Delsarte–Yudin bounds for 47 particles on the sphere S² with the double-Gaussian potential exp(−2.5r²) − 0.25 exp(−0.625r²)

N = 47 classical particles lie on the unit sphere in ℝ³, and r is the chord between two. The energy E sums exp(−2.5r²) − 0.25 exp(−0.625r²) over all 1081 pairs, and E₀ is its minimum. Particles may coincide.

Bounds are rounded outwards (lower ones down, upper ones up). Gaps and the slack on the trial come from the printed bounds, and shares of the slack are rounded so that they add up.

Write exp(−2.5r²) − 0.25 exp(−0.625r²) as f(t), with t = x·y = 1 − r²/2. The zonal polynomials of S² are P₁ = t, P₂ = (3t² − 1)/2, P₃ = (5t³ − 3t)/2, P₄ = (35t⁴ − 30t² + 3)/8, P₅ = (63t⁵ − 70t³ + 15t)/8, … By the addition theorem, each structure factor S_k = 1 + (2/47) Σ_pairs P_k(t) is a sum of squares. For h = Σ c_k P_k,
E = 1104.5 c₀ − 23.5 h(1) + Σ_pairs (f − h) + 23.5 Σ_(k≥1) c_k S_k,
so E₀ ≥ 1104.5 c₀ − 23.5 h(1) if h ≤ f and c₁, c₂, … ≥ 0. Numerically f = 0.00820 + 0.136 P₁ + 0.218 P₂ + 0.186 P₃ + 0.113 P₄ + 0.0550 P₅ + 0.0224 P₆ + 0.00791 P₇ + 0.00246 P₈ + … No coefficient with 1 ≤ k ≤ 20 is below −10⁻⁵.

Linear programs find h, and interval arithmetic proves h ≤ f. The dual optimum (uncertified) gives a particle w partners at each contact point t, and its first negative S_k shows the least degree worth trying next.
degree | t (w) with w ≥ 0.01 | f(t) | lower bound | next S_k ≤ −0.002 (k ≤ 30) | seconds
1 | 0.261 (46) | −0.074 | −80.5 | S₂ = −17 | <0.01
2 | −1 (10.9), 0.328 (35.1) | −0.02, −0.073 | −65.7 | S₃ = −24 | 0.01
3 | −0.587 (22.9), 0.541 (23.1) | −0.034, −0.04 | −40.1 | S₄ = −16 | 0.04
4 | −1 (5.1), −0.308 (23.5), 0.649 (17.4) | −0.02, −0.047, 0.012 | −23.7 | S₅ = −17 | 0.04
5 | −0.781 (12.7), −0.028 (20.3), 0.73 (13) | −0.027, −0.063, 0.081 | −13.70 | S₆ = −13 | 0.04
7 | −0.866 (7.9), −0.364 (14.8), 0.294 (14.9), 0.807 (8.5) | −0.024, −0.044, −0.074, 0.185 | −8.982 | S₈ = −9.7 | 0.04
9 | −0.912 (5.3), −0.564 (10.6), −0.054 (12.7), 0.463 (11), 0.84 (6.4) | −0.023, −0.035, −0.062, −0.06, 0.245 | −8.5788 | S₁₀ = −6.2 | 0.04
12 | −0.944 (3.3), −0.717 (7.2), −0.348 (9.8), 0.094 (10.6), 0.523 (9.2), 0.848 (5.8) | −0.022, −0.029, −0.045, −0.07, −0.046, 0.261 | −8.56290 | S₁₄ = −1.0 | 0.06
30 | −1 (0.23), …, 0.108 (7.8), 0.445 (5), 0.576 (5), 0.85 (5.7) | −0.02, …, −0.07, −0.063, −0.027, 0.265 | −8.56259 | – | 0.1

The best of 300 descents has, numerically, the point group C2, 24 kinds of site and the Delaunay coordinations 5 (×12), 6 (×35), with t from −0.999 to 0.882. Its S_k start 3×10⁻¹¹, 1×10⁻⁷, 1.7×10⁻⁶, 6.2×10⁻⁶, 2.6×10⁻⁵, 0.00040, 0.0021, 0.0088. Its verified energy gives −8.56259 ≤ E₀ ≤ −8.55930. Random positions average 8.87, so the correlation energy (the amount that the upper bound saves) is 17.43. Relative to the correlation energy, the gap is 413% at degree 1, 328% at 2, 181% at 3, 87% at 4, 29% at 5, 2.4% at 7, 0.11% at 9, 0.021% at 12 and 0.019% at 30.

A short certificate is exactly
h = 0.00813 + 0.13553 P₁ + 0.21806 P₂ + 0.18565 P₃ + 0.11285 P₄ + 0.05466 P₅ + 0.0221 P₆ + 0.00762 P₇ + 0.00218 P₈ + 0.00048 P₉,
with h ≤ f proved on 19 subintervals. It has h(1) = 0.74726 against f(1) = 0.75, so E₀ ≥ −8.5811. Its slack on the trial is 0.0218. From unrounded values, the S_k supply 8.2% of that, including S₈ (2.1%) and S₉ (3.2%). The table shares out the rest, assigning the trial's pairs to the nearest local minimum of f − h.
t | P₁, P₂, P₃, P₄, P₅, P₆, P₇, P₈, P₉ | f | h | pairs | share of slack
−0.911 | −0.911, 0.745, −0.524, 0.276, −0.034, −0.173, 0.323, −0.399, 0.4 | −0.022865 | −0.022867 | 151 | 21.0%
−0.565 | −0.565, −0.021, 0.397, −0.376, 0.065, 0.246, −0.314, 0.118, 0.154 | −0.034947 | −0.034948 | 237 | 11.8%
−0.059 | −0.059, −0.495, 0.088, 0.362, −0.109, −0.29, 0.125, 0.24, −0.138 | −0.061517 | −0.061517 | 282 | 14.2%
0.458 | 0.458, −0.185, −0.447, −0.219, 0.177, 0.331, 0.13, −0.178, −0.27 | −0.060434 | −0.060439 | 256 | 24.0%
0.841 | 0.841, 0.561, 0.226, −0.089, −0.315, −0.411, −0.373, −0.228, −0.031 | 0.246643 | 0.246640 | 155 | 20.8%

The same h gives E₀ ≥ 0.004065N² − 0.37363N for every N.
N | lower | upper
45 | −8.5818 | −8.5638
46 | −8.5855 | −8.5665
47 | −8.5811 | −8.55930
48 | −8.5685 | −8.5468
49 | −8.5479 | −8.5229